Density-matrix conditions for the dication of butalene in the Pariser–Parr–Pople model

The neutral parent is C₆H₄, with the SMILES C1=CC2=C1C=C2. Its six carbons, numbered in that order, have one π orbital each, and the seven bonds are 1–2–3–4–5–6, 1–4 and 3–6. The Hamiltonian is H = −t Σ hᵢⱼ + U Σ nᵢ↑nᵢ↓ + Σ Vᵢⱼ(nᵢ − 1)(nⱼ − 1), where hᵢⱼ = Σσ (c†ᵢσ cⱼσ + h.c.) hops along a bond. Here t = 2.4 eV and U = 8 eV. The geometry is idealized as flat, with bonds of 1.4 Å and regular rings. The last sum has each pair of atoms once. At r Å apart, Vᵢⱼ is the screened form U/(2√(1 + 0.6117r²)) rounded to 0.01 eV, which at the shortest distances gives 2.70 eV at 1.40 Å, 2.17 eV at 1.98 Å and 1.66 eV at 2.80 Å.

We bound E₀, the lowest energy of this finite lattice model with four π electrons and any spin, by minimizing ⟨H⟩ under conditions that every two-electron density matrix obeys. The dual solutions are verified in interval arithmetic.

Bounds are rounded outwards (lower ones down, upper ones up). Gaps, gains and their percentages come from the printed numbers.

The Hückel levels are ±5.794, ±2.400 and ±0.994 eV, so four free electrons close a shell below a gap of 1.406 eV. The best determinant found, which breaks spin symmetry with |n↑ − n↓| up to 0.38, gives E₀ ≤ −10.551 eV and a numerical eigenvector of spin 0 over 225 determinants gives E₀ ≤ −11.356 eV, a correlation energy of 0.805 eV.

Averaged over spin rotations and the four permutations of the atoms that preserve H, the one- and two-electron density matrices have 117 distinct entries, which fix ⟨H⟩ and are tied by ⟨Σnᵢ⟩ = 4 and ⟨c†c(Σnᵢ − 4)⟩ = 0. Condition D asks for ⟨A†A⟩ ≥ 0 for every combination A of products cc, which gives blocks of 21 singlet and 15 triplet pairs. Alone, it lets all 6 electron pairs take the ground state of two electrons with the one-body terms divided by 3, after the products of charges are expanded. That energy is at least −8.8151 eV for a singlet and −8.1830 eV for a triplet, so E₀ ≥ 33.92 + 6×(−8.8151) = −18.9706 eV. This puts 3.60 electrons in one orbital.

Q does the same for c†c†, and G for c†c less a constant, with 36 charge and 36 spin operators. T1 and T2 ask for ⟨A†A + AA†⟩ ≥ 0 with A made of ccc or of c†cc, in which three-electron terms cancel; T2 has 216 spin-½ and 90 spin-3/2 operators. Symmetry splits the blocks further.

conditions | largest block | seconds | E₀ ≥ | gap/correlation energy
DQ | 8 | 0.1 | −12.259 | 112%
DG | 10 | 0.2 | −11.552 | 24%
DQG | 10 | 0.2 | −11.522 | 21%
DQG + T1 | 18 | 0.4 | −11.442 | 11%
DQG + T2 terms within a bond | 14 | 0.3 | −11.522 | 21%
DQG + T2 terms on any two atoms | 26 | 0.4 | −11.505 | 19%
DQG + T1 + T2 | 56 | 1.9 | −11.372 | 2.0%

The optima found violate the missing conditions by these lowest eigenvalues, for A with a unit vector of coefficients over distinct products of spin orbitals.

optimum | Q (singlet, triplet) | G (charge, spin) | T1 (spin ½, 3/2) | T2 (spin ½, 3/2)
D | −0.90, −0.90 | −0.58, −3.6 | −0.98, −0.98 | −3.6, −3.6
DQ | imposed | −0.19, −0.094 | −0.088, −0.031 | −0.20, −0.15
DG | −0.037, −0.00017 | imposed | −0.041, −0.0077 | −0.059, −0.011
DQG | imposed | imposed | −0.014, −0.0029 | −0.031, −0.012
DQG + T1 | imposed | imposed | imposed | −0.0067, −0.012

A most violated T2 operator at the DQG optimum has 2%, 41% and 57% of its weight on one, two and three atoms. Of the 0.150 eV that T1 and T2 gain together, T1 alone brings 53% and T2 within bonds 0%. Taking one block out of DQG lowers its unrounded bound (in eV) by 0.475 for D's singlets, 0.280 for G's spin block, 0.199 for G's charge block, 0.051 for D's triplets and 0.030 for Q's singlets, and by under 0.001 for Q's triplets. Some of the uncertified optimal moments compare with the symmetry-averaged trial state's as follows.

moment | DQ | DQG | all five | trial state
⟨n₁⟩ | 0.693 | 0.699 | 0.716 | 0.718
⟨n₃⟩ | 0.613 | 0.602 | 0.567 | 0.563
⟨n₁↑n₁↓⟩ | 0.032 | 0.052 | 0.064 | 0.065
⟨n₃↑n₃↓⟩ | 0.022 | 0.039 | 0.049 | 0.050
⟨h₁₂⟩ | 1.238 | 1.213 | 1.292 | 1.304
⟨h₁₄⟩ | 0.706 | 0.739 | 0.708 | 0.704
⟨h₃₄⟩ | 1.032 | 0.971 | 1.045 | 1.056
⟨S₁·S₂⟩ | −0.279 | −0.226 | −0.261 | −0.264
⟨S₁·S₄⟩ | −0.062 | −0.057 | −0.040 | −0.038
⟨S₃·S₄⟩ | −0.219 | −0.136 | −0.139 | −0.140
natural occupation 1 | 1.938 | 1.931 | 1.942 | 1.944
natural occupation 2 | 1.754 | 1.725 | 1.842 | 1.860
natural occupation 3 | 0.161 | 0.234 | 0.125 | 0.111
natural occupation 4 | 0.062 | 0.047 | 0.048 | 0.047

As the electron number N varies, the first three rungs give these lower bounds.

N | best determinant | trial spin | E₀ ≤ | DQ | DG | DQG | last gap/correlation energy
4 | −10.551 | 0 | −11.356 | −12.259 | −11.552 | −11.522 | 21%
5 | −12.014 | 1/2 | −13.023 | −14.420 | −13.551 | −13.444 | 42%
6 | −10.576 | 0 | −11.748 | −13.318 | −12.058 | −11.980 | 20%
7 | −4.014 | 1/2 | −5.023 | −6.420 | −5.964 | −5.444 | 42%
8 | 5.449 | 0 | 4.644 | 3.741 | 3.740 | 4.478 | 21%